Bounds on the charge gap of 1,4-dihydropyrazine in the Hubbard model

The molecule is C₄H₆N₂, with the SMILES C1=CNC=CN1. Its six heavy atoms, numbered in that order, have one π orbital each, and the six bonds are 1–2–3–4–5–6 and 1–6. The Hamiltonian is H = −t Σ hᵢⱼ + Σ εᵢnᵢ + U Σ nᵢ↑nᵢ↓, where hᵢⱼ = Σσ (c†ᵢσ cⱼσ + h.c.) hops along a bond. Here t = 1 and U = 1.5, so energies are in units of t. The site energy εᵢ is −2.25 on nitrogens 3 and 6, and 0 elsewhere.

E(N) is the lowest energy of this finite lattice model with N π electrons and any spin. We bound Δ = E(9) + E(7) − 2E(8), the model's ionization energy less its electron affinity.

Bounds are rounded outwards (lower ones down, upper ones up). Differences and percentages come from the printed numbers.

The Hückel levels are −3.171, −2.779, −1, −0.079, 1 and 1.529, so eight free electrons close a shell below a gap of 1.079. Atom by atom, the frontier orbitals are (0.42, 0.42, −0.39, 0.42, 0.42, −0.39) at −0.079 and (0.50, −0.50, 0, 0.50, −0.50, 0) at 1.

energy | N = 7 | N = 8 | N = 9 | second difference
free electrons | −13.979 | −14.058 | −13.058 | 1.079
least interaction energy | 1.5 | 3 | 4.5 | 0
best determinant found (upper bounds) | −10.670 | −9.745 | −7.941 | 0.879
numerical eigenvector (upper bounds) | −10.830 | −9.978 | −8.044 | 1.082

The numerical eigenvectors have spins 1/2, 0 and 1/2. To prove Δ > 0, lower bounds on E(7) and E(9) must add up to more than 2×(−9.978) = −19.956. For each N we minimize ⟨H⟩ over moments for which ⟨A†B⟩ is a positive semidefinite matrix and ⟨A†(Σnᵢ − N)⟩ = 0, averaging over the four permutations of the atoms that preserve H, and verify the dual solution in interval arithmetic. For N = 7 and 9 every multiplet has a member with total Sᶻ = ½, so that is fixed too. Operators that lead to an impossible sector are set to annihilate the state. Rung 0 draws A and B from 1, cᵢσ, nᵢ, nᵢ↑nᵢ↓, cᵢ↑cᵢ↓ and the spins Sᵢ, and each later rung adds a family, all together with adjoints, spin-rotated images and i ↔ j.

rung | added | most moments | seconds | E(7) ≥ | E(8) ≥ | E(9) ≥ | Δ ≥ | Δ ≤
0 | – | 72 | 0.2 | −12.121 | −11.059 | −8.559 | −0.724 | 3.244
1 | nᵢ↓cᵢ↑ on the 6 atoms | 100 | 0.3 | −10.959 | −10.074 | −8.180 | 0.817 | 1.274
2 | Sᶻᵢcⱼ↑ + S⁻ᵢcⱼ↓ on the 6 bonds | 188 | 0.6 | −10.875 | −10.002 | −8.073 | 1.008 | 1.130
3 | Sᶻᵢcₖ↑ + S⁻ᵢcₖ↓ on the 6 pairs i, k two bonds apart | 330 | 1.4 | −10.861 | −9.991 | −8.063 | 1.032 | 1.108
4 | c†c and cc on all 15 pairs (the D, Q and G conditions) | 504 | 4.6 | −10.836 | −9.981 | −8.045 | 1.075 | 1.088
5 | nᵢcⱼ↑ on the 6 bonds | 639 | 7.0 | −10.835 | −9.980 | −8.045 | 1.076 | 1.086

Rung 1 is the first to prove Δ > 0. By the last, eight electrons are favoured over both 7 and 9 for every chemical potential between −9.978 + 10.835 = 0.857 and −8.045 + 9.978 = 1.933. Rung 2 shows that the determinants' 0.879 is too low. The last brackets on the three energies are 0.005, 0.002 and 0.001 wide, which makes that on Δ 0.010 wide, or 0.92% of the trial states' |Δ|.

Rung 5 gives these bounds when it is told less about the sector.

rung 5 with | E(7) ≥ | E(8) ≥ | E(9) ≥ | Δ ≥ | Δ ≤
no condition on Sᶻ | −10.844 | −9.980 | −8.048 | 1.064 | 1.086
only ⟨Σnᵢ⟩ = N | −10.845 | −9.980 | −8.049 | 1.062 | 1.086

These are some of the last rung's uncertified moments, with the symmetry-averaged trial states' in brackets.

moment | N = 7 | N = 8 | N = 9
⟨n₁⟩ | 0.928 (0.927) | 1.076 (1.076) | 1.321 (1.321)
⟨n₃⟩ | 1.644 (1.646) | 1.848 (1.849) | 1.858 (1.858)
Σ⟨nᵢ↑nᵢ↓⟩ | 1.952 (1.960) | 2.563 (2.565) | 3.272 (3.272)